Weighted cluster bounds for the t–J model on the Laves graph at n = 3/8

Spin-½ electrons move on an infinite three-dimensional lattice with sites A, B, C and D in each cell, and the operators c are projected so that no site is doubly occupied. Each cell's bonds, with the far end's cell offset in brackets, are A–B, A–C, A–D, B–C(1,0,0), C–D(0,1,0), D–B(0,0,1). Each site has three bonds.

  H = Σ_bonds [−t T_ij + J(S_i·S_j − (1/4) n_i n_j)],

with T_ij = Σ_σ (c†_iσ c_jσ + h.c.), n_i = n_i↑ + n_i↓ and S_i the spin at i. Here t = 1 and J = 1. There are n = 3/8 electrons per site, or 3/2 per cell, and e is the ground-state energy per site. How well do clusters of 2 to 10 sites bound e from below?

Bounds are rounded outwards (lower ones down, upper ones up). Unless stated otherwise, gaps and percentages come from the printed numbers.

Single bonds. First write H as a sum of two-site operators h.
  6 per cell: h = −T_12 + S_1·S_2 − 0.25 n_1 n_2. With N = 0 to 2 electrons the lowest levels are 0, −1 and −1.
A bond holds N = 3/4 on average, and the cheapest mixture has N = 0 and 1, with weights 1/4 and 3/4, so e ≥ 3/2 × [1/4 × (0) + 3/4 × (−1)] = −1.1250.

Upper bounds come from trial states. Uncorrelated sites, filled at random, have energy −27/512. A Fermi sea with one fixed spin direction on each site (a net spin of 0.19 per site) gives e ≤ −0.7007. Separate rods holding 5/6 of the bonds, in matrix-product states of bond dimension 120, give e ≤ −0.7190. A gap is the distance from a lower bound to −0.7190, relative to the energy −27/512 + 0.7190 ≈ 0.6663 gained over the uncorrelated sites.

Anderson's clusters. Averaging a ground state over the lattice's symmetries keeps its energy and gives equivalent terms equal means. All sites are equivalent. So if a cluster operator h has the same total coefficient, for each type of term, as one cell of H − μ Σ n_i, then 4e − 1.5μ = ⟨h⟩, which is at least the lowest level λ of h over all sectors of particle number and Sᶻ. Each bound has its own best μ, and a cluster's means refer to a mixture of the lowest states of h with the right density. The table gives the lower bound on e when each total is shared equally, and when the shares are optimized. Sites are named by position, so B100 is site B of cell (1,0,0).
row | sites | shape | bonds | largest sector | equal weights | optimized | gap | seconds
(a) | A000 B000 C000 | path | 2 | 6 | −1.1156 | −1.0691 | 53% | <0.1
(b) | A000 B000 C000 D000 | star | 3 | 12 | −1.0735 | −1.0070 | 43% | <0.1
(c) | A000 B000 C000 D000 B001 | tree | 4 | 30 | −1.0803 | −1.0022 | 43% | <0.1
(d) | B000 A100 B100 C100 D100 D110 | tree | 5 | 90 | −1.0537 | −0.9635 | 37% | <0.1
(e) | A000 B000 C000 D000 B001 D010 C100 | tree | 6 | 210 | −1.0009 | −0.9431 | 34% | 0.1
(f) | A000 B000 A100 C100 A110 D110 B111 | tree | 6 | 210 | −1.0262 | −0.9394 | 33% | 0.3
(g) | A000 B000 A100 C100 A110 D110 A111 B111 | tree | 7 | 560 | −1.0159 | −0.9296 | 32% | 0.5
(h) | B010 C100 A110 B110 C110 D110 B111 D120 | tree | 7 | 560 | −1.0324 | −0.9222 | 30% | 0.4
(i) | A000 B000 C000 A010 B010 D010 A110 C110 D110 | path | 8 | 1680 | −1.0022 | −0.9697 | 38% | 0.8
(j) | A000 B000 A100 B100 C100 D100 A110 D110 B111 | tree | 8 | 1680 | −1.0001 | −0.9075 | 28% | 1
(k) | A000 B000 C000 A010 B010 D010 C100 A110 C110 D110 | 10-ring | 10 | 4200 | −0.9385 | −0.9385 | 33% | 1
(l) | B011 C101 D110 A111 B111 C111 D111 B112 D121 C211 | tree | 9 | 4200 | −0.9986 | −0.8962 | 27% | 2
With equal weights (c), (g), (h) and (i) each lose to some smaller cluster. Optimized, (g) with 8 sites beats every equal-weight row. At equal size, optimized (l) beats (k) despite having fewer bonds.

Number the sites as listed, from 1. Row (a) has bonds 12 13. Its optimized weights, at μ = −1.63, round to
  h = −6(T_12 + T_13)/2 + 6(S_1·S_2 + S_1·S_3)/2 − 1.5(n_1 n_2 + n_1 n_3)/2 + 3.9 n_1 + 2.62(n_2 + n_3)/2.
With 0, 1, 2, … electrons the lowest levels are about 0.00, −1.831, −1.833, 2.02. The proved minimum gives e ≥ [−1.8326 − 1.63 × 1.5]/4 = −1.0694. A separate certificate, not shown, has less rounded coefficients, and its own minimum over all particle numbers gives −1.0691.

Row (c) has bonds 12 13 14 45. Its optimized weights, at μ = −2.2, round to
  h = −1.61(T_12 + T_13)/2 − 2.91 T_14 − 1.48 T_45 + 1.4(S_1·S_2 + S_1·S_3)/2 + 2.65 S_1·S_4 + 1.95 S_4·S_5 + 1.12(n_1 n_2 + n_1 n_3)/2 − 1.84 n_1 n_4 − 0.78 n_4 n_5 + 3.06 n_1 + 0.74(n_2 + n_3)/2 + 3.63 n_4 + 1.37 n_5.
The levels are about 0.00, −0.712, −0.708, 0.06, 1.17, 4.52. The proved minimum gives e ≥ [−0.7120 − 2.2 × 1.5]/4 = −1.0030. A separate certificate with less rounded coefficients gives −1.0022.

Row (d) has bonds 14 23 24 25 46. Its optimized weights, at μ = −1.3, round to
  h = −3.48(T_14 + T_23 + T_25 + T_46)/4 − 2.52 T_24 + 3.86(S_1·S_4 + S_2·S_3 + S_2·S_5 + S_4·S_6)/4 + 2.14 S_2·S_4 + 0.14(n_1 n_4 + n_2 n_3 + n_2 n_5 + n_4 n_6)/4 − 1.64 n_2 n_4 + 0.24(n_1 + n_3 + n_5 + n_6)/4 + 4.96(n_2 + n_4)/2.
The levels are about 0.00, −1.22, −1.904, −1.903, −1.83, −0.98, 1.20. The proved minimum gives e ≥ [−1.9041 − 1.3 × 1.5]/4 ≥ −0.9636. A separate certificate with less rounded coefficients gives −0.9635.

Row (j) has bonds 12 25 34 35 36 58 78 89. In its certificate, at μ = −1.53, h is the sum over rows of the coefficient times the average of the operators.
operators | equal share | mean at equal shares (uncertified) | optimized coefficient, rounded
T_ij, total −6:
  T_12 | 1/8 | 0.65 | −0.44
  T_25 | 1/8 | 0.59 | −0.94
  T_34, T_36, T_78, T_89 | 1/2 | 0.64 | −1.6
  T_35, T_58 | 1/4 | 0.45 | −3.02
S_i·S_j, total 6:
  S_1·S_2 | 1/8 | −0.02 | 0.58
  S_2·S_5 | 1/8 | −0.08 | 0.53
  S_3·S_4, S_3·S_6, S_7·S_8, S_8·S_9 | 1/2 | −0.03 | 2.22
  S_3·S_5, S_5·S_8 | 1/4 | −0.10 | 2.67
n_i n_j, total −1.5:
  n_1 n_2 | 1/8 | 0.03 | −0.21
  n_2 n_5 | 1/8 | 0.17 | −0.3
  n_3 n_4, n_3 n_6, n_7 n_8, n_8 n_9 | 1/2 | 0.04 | 0.41
  n_3 n_5, n_5 n_8 | 1/4 | 0.25 | −1.4
n_i, total 6.12:
  n_1 | 1/9 | 0.28 | 0.23
  n_2 | 1/9 | 0.47 | 0.64
  n_3, n_8 | 2/9 | 0.54 | 2.45
  n_4, n_6, n_7, n_9 | 4/9 | 0.25 | 0.46
  n_5 | 1/9 | 0.53 | 2.34
The levels are about 0.00, −0.88, −1.306, −1.335, −1.335, −1.26, −1.10, −0.60, 0.13, 2.13. The proved minimum gives e ≥ [−1.3355 − 1.53 × 1.5]/4 ≥ −0.9077. A separate certificate with less rounded coefficients gives −0.9075. Equal weights let ⟨n_3⟩ exceed ⟨n_4⟩ by 0.29, and the optimum brings both to about 0.38.

Reweighting (j) gains 0.0926, or 33% of its gap at equal weights. By the unrounded bounds of separate runs, reweighting only n_i gives 62% of that gain, only n_i n_j gives 51%, only T_ij gives 22% and only S_i·S_j gives 16%. Reweighting all but n_i gives 72%, all but n_i n_j gives over 99%, all but T_ij gives 91% and all but S_i·S_j gives 98%.

The gap 0.1885 of (j) splits among the terms of H by the difference of their uncertified means:
term | coefficient per site | mean in the bound | in the best trial state | part of the gap
T_ij | −1.5 | 0.541 | 0.419 | 0.183
S_i·S_j | 1.5 | −0.043 | −0.035 | 0.012
n_i n_j | −0.375 | 0.086 | 0.102 | −0.006

Result: −0.8962 ≤ e ≤ −0.7190, a gap of 27%. The lower bound comes from row (l), by a separate certificate that is not shown. The best mean-field energy found, −0.7007, is too high by 0.0183 to 0.1955.